Temple's inequality for the three-state quantum Potts model on the complete graph of five sites

The bonds ⟨ij⟩ are 1–2, 1–3, 1–4, 1–5, 2–3, 2–4, 2–5, 3–4, 3–5, 4–5. Each site has one of three colours. A bond with equal colours has energy J, and each change of one site's colour has amplitude −h. Enclose the lowest eigenvalue E₀ for
  (a) J = 3; h = 1
  (b) J = −1; h = 1

Bounds on energies and overlaps are rounded outwards (lower ones down, upper ones up). Percentages come from the rounded numbers as printed.

(a) No off-diagonal element is positive, so by Perron–Frobenius some ground state is nonnegative and has every symmetry. Up to the site permutations (1 2 3 4 5) and (1 2), and renaming the colours, the amplitudes (with their weights) are ψ₁ on AAAAA (3), ψ₂ on AAAAB (30), ψ₃ on AAABB (60), ψ₄ on AAABC (60), ψ₅ on AABBC (90). The weight w counts the configurations that share an amplitude. H is symmetric for the squared norm Σ wψ², and ⟨H⟩ = Σ wψ(Hψ)/Σ wψ². On the amplitudes, H acts as
  (Hψ)₁ = 30ψ₁ − 10ψ₂
  (Hψ)₂ = −ψ₁ + 17ψ₂ − 4ψ₃ − 4ψ₄
  (Hψ)₃ = −2ψ₂ + 9ψ₃ − 2ψ₄ − 3ψ₅
  (Hψ)₄ = −2ψ₂ − 2ψ₃ + 9ψ₄ − 6ψ₅
  (Hψ)₅ = −2ψ₃ − 4ψ₄ + 2ψ₅

Delete row and column 5. What is left maps (2, 3, 4, 4) to (30, 17, 22, 22), so none of its levels is below the smallest entry-by-entry ratio of the second vector to the first (Barta). By interlacing, the second level of these equations is at least β = 11/2. Then ⟨(H − E₀)(H − β)⟩ ≥ 0 gives E₀ ≥ ⟨H⟩ − σ²/(β − ⟨H⟩), for a state of variance σ² with ⟨H⟩ < β (Temple), while E₀ ≤ ⟨H⟩.

ψ = (0, 1, 2, 3, 4) has Hψ = (−10, −3, −2, −3, −8), and
  ⟨ψ|ψ⟩ = 30 + 240 + 540 + 1440 = 2250
  ⟨ψ|Hψ⟩ = −90 − 240 − 540 − 2880 = −3750
  ⟨Hψ|Hψ⟩ = 300 + 270 + 240 + 540 + 5760 = 7110
So ⟨H⟩ = −3750/2250 = −5/3 ≤ −1.6666 and σ² = 7110/2250 − (3750/2250)² ≈ 0.3822. In terms of the three sums, Temple's bound is (β⟨ψ|Hψ⟩ − ⟨Hψ|Hψ⟩)/(β⟨ψ|ψ⟩ − ⟨ψ|Hψ⟩), so E₀ ≥ [(11/2)·(−3750) − 7110]/[(11/2)·2250 + 3750] = −1.72.

ψ = (1, 3, 6, 9, 13) has Hψ = (0, −10, −9, −15, −22), and
  ⟨ψ|ψ⟩ = 3 + 270 + 2160 + 4860 + 15210 = 22503
  ⟨ψ|Hψ⟩ = −900 − 3240 − 8100 − 25740 = −37980
  ⟨Hψ|Hψ⟩ = 3000 + 4860 + 13500 + 43560 = 64920
So ⟨H⟩ = −37980/22503 ≤ −1.6877 and σ² = 64920/22503 − (37980/22503)² ≈ 0.0364. Then E₀ ≥ [(11/2)·(−37980) − 64920]/[(11/2)·22503 + 37980] ≥ −1.6929. This state's squared overlap with the ground state is at least (β − ⟨H⟩)/(β − E₀) (Eckart), and so by the lower bound at least 0.999.

Hence −1.6929 ≤ E₀ ≤ −1.6877, a gap of 0.068% of the trial energy's depth below the best unsymmetrized configuration (at 6). Numerically (uncertified) E₀ ≈ −1.68962, so the lower bound has 63% of the slack.

(b) Now
  (Hψ)₁ = −10ψ₁ − 10ψ₂
  (Hψ)₂ = −ψ₁ − 7ψ₂ − 4ψ₃ − 4ψ₄
  (Hψ)₃ = −2ψ₂ − 7ψ₃ − 2ψ₄ − 3ψ₅
  (Hψ)₄ = −2ψ₂ − 2ψ₃ − 3ψ₄ − 6ψ₅
  (Hψ)₅ = −2ψ₃ − 4ψ₄ − 6ψ₅

Delete row and column 2. What is left maps (1, 1, 1, 1) to (−10, −12, −11, −12), so β = −12.

ψ = (4, 2, 1, 1, 1) has Hψ = (−60, −26, −16, −15, −12), and
  ⟨ψ|ψ⟩ = 48 + 120 + 60 + 60 + 90 = 378
  ⟨ψ|Hψ⟩ = −720 − 1560 − 960 − 900 − 1080 = −5220
  ⟨Hψ|Hψ⟩ = 10800 + 20280 + 15360 + 13500 + 12960 = 72900
So ⟨H⟩ = −5220/378 = −290/21 ≤ −13.8095 and σ² = 72900/378 − (5220/378)² ≈ 2.1542. Then E₀ ≥ [−12·(−5220) − 72900]/[−12·378 + 5220] = −15.

ψ = (13, 5, 3, 3, 2) has Hψ = (−180, −72, −43, −37, −30), and
  ⟨ψ|ψ⟩ = 507 + 750 + 540 + 540 + 360 = 2697
  ⟨ψ|Hψ⟩ = −7020 − 10800 − 7740 − 6660 − 5400 = −37620
  ⟨Hψ|Hψ⟩ = 97200 + 155520 + 110940 + 82140 + 81000 = 526800
So ⟨H⟩ = −37620/2697 ≤ −13.9488 and σ² = 526800/2697 − (37620/2697)² ≈ 0.7582. Then E₀ ≥ [−12·(−37620) − 526800]/[−12·2697 + 37620] = −3140/219 ≥ −14.3379. This state's squared overlap with the ground state is at least 0.833.

Hence −14.3379 ≤ E₀ ≤ −13.9488, a gap of 9.9% of the trial energy's depth below the best unsymmetrized configuration (at −10). Numerically E₀ ≈ −14.0010, so the lower bound has 87% of the slack.